A four-state model of the dipole moment μ_z of maltol, bounded by hand

Maltol, C₆H₆O₃, has the SMILES Cc1occc(=O)c1O, whose order numbers its heavy atoms. Its heavy atoms are held planar, with these (x, y, z) in Å and their images under x → −x: C1 (0, 0.49, −2.22), C2 (0, 0.03, −0.80), O3 (0, −1.33, −0.67), C4 (0, −1.89, 0.56), C5 (0, −1.18, 1.71), C6 (0, 0.26, 1.66), O7 (0, 1.05, 2.62), C8 (0, 0.82, 0.30), O9 (0, 2.17, 0.25), H on C1 (0, 1.58, −2.26), H on C1 (0.88, 0.12, −2.76), H on O9 (0, 2.43, 1.20). The other hydrogens lie on the outer bisectors, with C–H = 1.09 Å. π means odd in x. Take the Coulomb Hamiltonian Ĥ of 10 of its 12 valence π electrons (56 electrons in all are frozen) in 8 orbitals: π₂² π₃² π₄² π₅² π₆² of Hartree–Fock (RHF) in 6-31G, and the lowest 3 of the 4 virtual π combinations closest to the STO-3G space. A is the dipole moment μ_z, Σqz over all charges q, about the centre of nuclear charge (in D).

Keep only the RHF determinant Φ and the normalized parts π₆² → π₇² of ĤΦ, π₆ → π₇ of AΦ and π₅² → π₈² of ĤΦ. In that order, rounding defines a finite model. With rows separated by semicolons, the energy above Φ's, in 0.01 Eh, is
H = [0, 5, 0, 6; 5, 65, −4, 0; 0, −4, 32, 0; 6, 0, 0, 81],
and A = −2.019 + 0.1B, with
B = [0, 0, 56, 0; 0, −64, 56, 0; 56, 56, −32, 0; 0, 0, 0, 55].
Enclose ⟨B⟩ in the lowest eigenvector ψ of H, whose eigenvalue is E₀. Bounds are rounded outwards.

The bounds on s² and 2sΔ, and the second proof's energy U, are rounded up before they are used. Widths and the percentage come from the printed numbers.

Without its first row and column, H has Gershgorin discs that start at 65 − 4 = 61, 32 − 4 = 28 and 81. By interlacing, its second eigenvalue is at least β = 28. The discs of B give −144 ≤ B ≤ 80. A trial vector with mean energy U and variance σ² is within an angle of ψ whose sine s obeys s² ≤ σ²/(σ² + (β − U)²). If B has mean b and variance Δ² in it, splitting ψ along and across it gives b − 2sΔ − s²(b + 144) ≤ ⟨B⟩ ≤ b + 2sΔ + s²(80 − b).

Φ itself has U = b = 0, σ² = 5² + 6² = 61 and Δ² = 56² = 3136. So s² ≤ 61/(61 + 28²) ≈ 0.0722, 2sΔ ≤ 30.1, and ⟨B⟩ lies in [−41, 36].

First-order perturbation theory gives (1, −5/65, 0/32, −6/81), and 20 times that rounds to v = (20, −2, 0, −1). Then v·v = 405, Hv = (−16, −30, 8, 39) and Bv = (0, 128, 1008, −55), so U = −299/405 ≈ −0.73827, σ² = 2741/405 − U² ≈ 6.2229, b = −201/405 ≈ −0.496 and Δ² = 1035473/405 − b² ≈ 2556. So s² ≤ 6.2229/(6.2229 + 28.738²) ≈ 0.00748, 2sΔ ≤ 8.75, and ⟨B⟩ lies in [−11, 9].

Correcting each entry but the first by its residual over H_ii − U gives (20, −2 + 31.5/65.7, −8/32.7, −1 − 38.3/81.7), and 5 times that rounds to v = (100, −8, −1, −7). Then v·v = 10114, Hv = (−82, −16, 0, 33) and Bv = (−56, 456, 5184, −385), so U = −8303/10114 ≈ −0.820941, σ² = 8069/10114 − U² ≈ 0.12386, b = −11737/10114 ≈ −1.160 and Δ² = 27233153/10114 − b² ≈ 2691. So s² ≤ 0.12386/(0.12386 + 28.821²) ≈ 0.000150, 2sΔ ≤ 1.28, and ⟨B⟩ lies in [−2.5, 0.2].

A second proof needs no gap. If H + λB − L is positive, its mean in ψ gives λ⟨B⟩ ≥ L − E₀ ≥ L − U, with U = −0.8209 from the last v. Each L is just under the lowest eigenvalue of H + λB, found numerically, at the best of 12 round λ of each sign. For λ = 0.005 and L = −0.83 that matrix is [0.83, 5, 0.28, 6; 5, 65.51, −3.72, 0; 0.28, −3.72, 32.67, 0; 6, 0, 0, 82.105]. Eliminating from the last row up, exactly but shown rounded, leaves [0.39154, 5, 0.28; 5, 65.51, −3.72; 0.28, −3.72, 32.67], then [0.38914, 5.03188; 5.03188, 65.08642], and finally 0.38914 − 5.03188²/65.08642 ≈ 0.0001. All pivots are positive, so ⟨B⟩ ≥ (−0.83 + 0.8209)/0.005 = −1.82.

For λ = −0.005 and L = −0.8196 that matrix is [0.8196, 5, −0.28, 6; 5, 66.1396, −4.28, 0; −0.28, −4.28, 32.9796, 0; 6, 0, 0, 81.5446]. Eliminating from the last row up, exactly but shown rounded, leaves [0.37812, 5, −0.28; 5, 66.1396, −4.28; −0.28, −4.28, 32.9796], then [0.37575, 4.96366; 4.96366, 65.58415], and finally 0.37575 − 4.96366²/65.58415 ≈ 8×10⁻⁵. All pivots are positive, so ⟨B⟩ ≤ (−0.8196 + 0.8209)/(−0.005) = −0.26.

The second proof's interval is 1.7 times narrower than the first proof's best. Together they put ⟨B⟩ in [−1.82, −0.26], and this model's ⟨A⟩ in [−2.201, −2.045] D. Diagonalization (uncertified) gives E₀ = −0.8226, a second eigenvalue of 31.5 against β = 28, and ⟨B⟩ = −1.035, of whose size the width is 151%. With all ¹A′ states of these orbitals, ⟨A⟩ would be −1.03; the bounds cover neither the truncation nor the rounding.